Bounds on the lowest ²B₁ and ⁴B₁ levels of Li₂H₂⁵⁺ (pair of crossed bonds 3R/2 apart, R = 1.25 bohr)

Three electrons move in the continuum around fixed nuclei: the bonds Li(1)–Li(2) and H(1)–H(2) have length R and are perpendicular to each other and to the line between their midpoints, which are 3R/2 apart, where R = 1.25. In atomic units Ĥ = h₁ + h₂ + h₃ + 1/r₁₂ + 1/r₁₃ + 1/r₂₃, with h = −∇²/2 − 3/r_Li(1) − 3/r_Li(2) − 1/r_H(1) − 1/r_H(2). Energies omit the nuclear repulsion, 1/1.25 + 9/1.25 + 4·3/2.073 ≈ 13.789. The point group is C2v, with Li(1) at (0.63, 0, −0.47), Li(2) at (−0.63, 0, −0.47), H(1) at (0, 0.63, 1.41) and H(2) at (0, −0.63, 1.41). In each of the sectors ²B₁ (transforming like x) and ⁴B₁, the levels are E₀ ≤ E₁ ≤ …, with each multiplet counted once. Enclose E₀.

Bounds are rounded outwards (lower ones and ρ down, upper ones up). Percentage gaps come from the printed numbers.

The simplest bound unites the centres. With the hydrogen-like g_A = −∇²/2 − 8/r_A, h = (3/8)g_Li(1) + (3/8)g_Li(2) + (1/8)g_H(1) + (1/8)g_H(2), so dropping the repulsion and filling each g's shells gives at least −72 for doublets (1s² 2s) and −48 for quartets (1s 2s 2p). The states of h below −1.52 are counted by the eigenvalues above 1 of its Birman–Schwinger kernel. Expanding that in 2024 Sturmians, with a bound on the rest, shows that eigenvalue number 29 is at most 0.974, so there are only 28: 12×a₁ + 7×b₁ + 6×b₂ + 3×a₂. Gaussian orbitals |i⟩ approximate those, and 2×b₂ + 4×a₁ + 2×b₁ + a₂ more allow for correlation. Bounds on their residuals prove h ≥ Σ eᵢ|i⟩⟨i| − 1.52(1 − P), where P projects on all 37. These are the main ones used below, with their radius about the centre of charge, their mean inverse distance from each kind of centre (which shows where they sit) and their e:

orbital | √⟨r²⟩ | ⟨1/r_Li(1)⟩ | ⟨1/r_H(1)⟩ | e
1a₁ | 0.872 | 1.89 | 0.50 | −8.367
1b₁ | 0.966 | 2.04 | 0.48 | −7.252
2a₁ | 1.29 | 0.77 | 0.93 | −4.674
1b₂ | 1.31 | 0.88 | 0.53 | −4.223
3a₁ | 1.7 | 0.79 | 0.61 | −3.678
4a₁ | 1.5 | 0.94 | 0.46 | −3.444
2b₁ | 1.7 | 0.71 | 0.61 | −3.272
5a₁ | 1.8 | 0.73 | 0.71 | −3.141
1a₂ | 1.7 | 0.73 | 0.45 | −2.942
3b₁ | 2.1 | 0.72 | 0.36 | −2.864

Without repulsion a configuration has its bare energy, the sum of its e. Bazley's projection restores part of the repulsion: by Cauchy–Schwarz, 1/r₁₂ is at least the operator that is (Q r₁₂ Q)⁻¹ on a set Q of orbital pairs and 0 elsewhere. One use of it is to split Ĥ into pairs, as half the sum of hᵢ + hⱼ + 2/rᵢⱼ. Each term is then above −14.032 (³B₁) as a triplet and −14.510 (¹A₁) as a singlet. That gives (3/4)(−14.032 − 14.510) ≥ −21.407 for doublets, which have on average 3/2 pairs of each kind, and (3/2)(−14.032) ≥ −21.048 for quartets, whose three pairs are all triplets. With the three projected repulsions kept together, a state with an electron outside P is only known to lie above the other two electrons' bound plus that electron's −1.52. That is a ceiling on the bounds, at −15.533 − 1.52 = −17.053 for doublets and −14.815 − 1.52 = −16.335 for quartets. With all pairs in Q, the sectors with the lowest bounds are:

sector | lowest configuration | bare | configurations | E₀ ≥
²B₁ | (1a₁)² 1b₁ | −8.367 − 8.367 − 7.252 = −23.986 | 4288 | −20.710
²A₁ | 1a₁ (1b₁)² | −8.367 − 7.252 − 7.252 = −22.871 | 4512 | −19.652
²B₂ | (1a₁)² 1b₂ | −8.367 − 8.367 − 4.223 = −20.957 | 4144 | −18.266
²A₂ | 1a₁ 1b₁ 1b₂ | −8.367 − 7.252 − 4.223 = −19.842 | 3928 | −17.509
⁴B₁ | 1a₁ 1b₁ 2a₁ | −8.367 − 7.252 − 4.674 = −20.293 | 1982 | −18.217
⁴A₂ | 1a₁ 1b₁ 1b₂ | −8.367 − 7.252 − 4.223 = −19.842 | 1892 | −17.578
⁴A₁ | 1a₁ 1b₁ 2b₁ | −8.367 − 7.252 − 3.272 = −18.891 | 1968 | −16.965
⁴B₂ | 1a₁ 1b₁ 1a₂ | −8.367 − 7.252 − 2.942 = −18.561 | 1928 | −16.579

The next bare energies in ²B₁ are 1a₁ 1b₁ 2a₁ at −20.293, (1a₁)² 2b₁ at −20.006 and (1a₁)² 3b₁ at −19.598. The next bare energies in ⁴B₁ are 1a₁ 1b₁ 3a₁ at −19.297, 1a₁ 1b₁ 4a₁ at −19.063 and 1a₁ 1b₁ 5a₁ at −18.760. With Q limited to pairs of the lowest orbitals (61 s in all), the ceiling and the first two levels' bounds are:

orbitals | ²B₁ ceiling | E₀ ≥ | E₁ ≥ | ⁴B₁ ceiling | E₀ ≥ | E₁ ≥
2 | −17.152 | −20.999 | −19.550 | −16.395 | −19.550 | −18.554
3 | −17.148 | −20.992 | −18.901 | −16.394 | −18.553 | −18.336
4 | −17.145 | −20.989 | −18.898 | −16.394 | −18.553 | −18.336
6 | −17.124 | −20.935 | −18.877 | −16.372 | −18.313 | −17.994
9 | −17.117 | −20.908 | −18.462 | −16.370 | −18.291 | −17.394
13 | −17.112 | −20.888 | −18.226 | −16.367 | −18.273 | −17.265
28 | −17.102 | −20.856 | −18.208 | −16.359 | −18.257 | −17.231
32 | −17.086 | −20.809 | −18.186 | −16.349 | −18.237 | −17.197
37 | −17.053 | −20.710 | −18.163 | −16.335 | −18.217 | −17.168

For a normalized ψ of K symmetrized correlated Gaussians, λ = ⟨Ĥ⟩ is an upper bound and r = (Ĥ − λ)ψ is the residual. If λ < ρ ≤ E₁, then (Ĥ − E₀)(Ĥ − ρ) ≥ 0, which gives Temple's E₀ ≥ λ − ‖r‖²/(ρ − λ). Even with half its kinetic energy, h is certified to stay above −14.2. So with T the electrons' kinetic energy and any s > 0, Ĥ + c ≥ (T + s)/2 for c = 42.6 + s/2. Dividing the product by Ĥ + c discounts the residual's short wavelengths, and gives the weighted bound E₀ ≥ λ − μ(ρ + c)/(ρ − λ) for a certified μ ≥ 2⟨r|(T + s)⁻¹|r⟩. Both norms are rounded up far enough to cover the rounding of λ.

²B₁ has ρ = −18.163, s = 10 and c = 47.6:

K | λ | ‖r‖² | μ | Temple's bound | weighted bound | seconds
2 | −19.867 | 60.9 | 1.02 | −55.7 | −37.488 | 0.2
4 | −20.339 | 47.6 | 0.347 | −42.3 | −25.034 | 0.5
8 | −20.475 | 29.1 | 0.116 | −33.1 | −21.952 | 1.2
16 | −20.520 | 18.2 | 0.0377 | −28.25 | −20.991 | 3.3
32 | −20.536 | 11.0 | 0.0131 | −25.18 | −20.699 | 14
64 | −20.5413 | 5.89 | 0.00319 | −23.02 | −20.5808 | 55
128 | −20.54256 | 2.98 | 0.000671 | −21.80 | −20.55087 | 190

In the last row ρ − λ = 2.37956, so the weighted bound subtracts 0.000671·29.437/2.37956 ≤ 0.00831.

⁴B₁ has ρ = −17.168, s = 10 and c = 47.6:

K | λ | ‖r‖² | μ | Temple's bound | weighted bound | seconds
2 | −17.894 | 47.2 | 0.438 | −83.0 | −36.254 | 0.3
4 | −18.046 | 30.9 | 0.170 | −53.3 | −23.939 | 0.7
8 | −18.127 | 16.0 | 0.0731 | −34.9 | −20.447 | 1.7
16 | −18.170 | 15.1 | 0.0314 | −33.3 | −19.124 | 4.8
32 | −18.183 | 8.92 | 0.0107 | −26.98 | −18.504 | 15
64 | −18.1882 | 5.06 | 0.00278 | −23.15 | −18.2712 | 53
128 | −18.1894 | 2.24 | 0.000631 | −20.39 | −18.2083 | 200

In the last row ρ − λ = 1.0214, so the weighted bound subtracts 0.000631·30.432/1.0214 ≤ 0.0189.

Here are the lower bounds together. In brackets is each one's gap to the best upper bound, relative to the ionization energy (the ion's ground energy, from a separate trial function, less this level's upper bound: −15.481 + 20.542 = 5.061 for ²B₁) and the mean electron repulsion (1.977 for ⁴B₁).

method | ²B₁ | ⁴B₁
united centres | −72 (1017%) | −48 (1508%)
bare | −23.986 (68%) | −20.293 (106%)
pairs | −21.407 (17%) | −21.048 (145%)
Bazley, 37 orbitals | −20.710 (3.3%) | −18.217 (1.4%)
Temple | −21.80 (25%) | −20.39 (111%)
weighted | −20.55087 (0.16%) | −18.2083 (0.96%)
E₀ ∈ | [−20.55087, −20.54256] | [−18.2083, −18.1894]

⁴B₁ − ²B₁ is in [2.33426, 2.36147], and the first row whose bound on ⁴B₁ proves that order is "bare". Adding at least 13.789 for the centres puts ²B₁ above −6.762, at least 4.960 above separated ground-state Li⁺ + Li²⁺ + H⁺ + H⁺ (at most −(3 − 5/16)² − 9/2 ≤ −11.722, by a screened 1s² trial function). Adding at least 13.789 for the centres puts ⁴B₁ above −4.420, at least 5.080 above separated ground-state Li²⁺ + Li²⁺ + H + H⁺ (−9/2 − 9/2 − 1/2 = −9.5). The lowest doublet is ²B₁, as the same methods give ²A₁ ≥ −19.652, ²B₂ ≥ −18.266 and ²A₂ ≥ −17.509. The lowest quartet is ⁴B₁, as the same methods give ⁴A₂ ≥ −17.578, ⁴A₁ ≥ −16.965 and ⁴B₂ ≥ −16.579. The last trial functions have these means, which are not bounds (Σ runs over the electrons or their pairs, and equivalent centres are averaged):

state | kinetic energy | r₁₂ | Σ1/rᵢⱼ | Σ1/r_Li(1) | Σ1/r_H(1)
²B₁ | 12.175 | 1.20 | 3.254 | 5.502 | 1.478
⁴B₁ | 11.036 | 1.74 | 1.977 | 4.518 | 2.047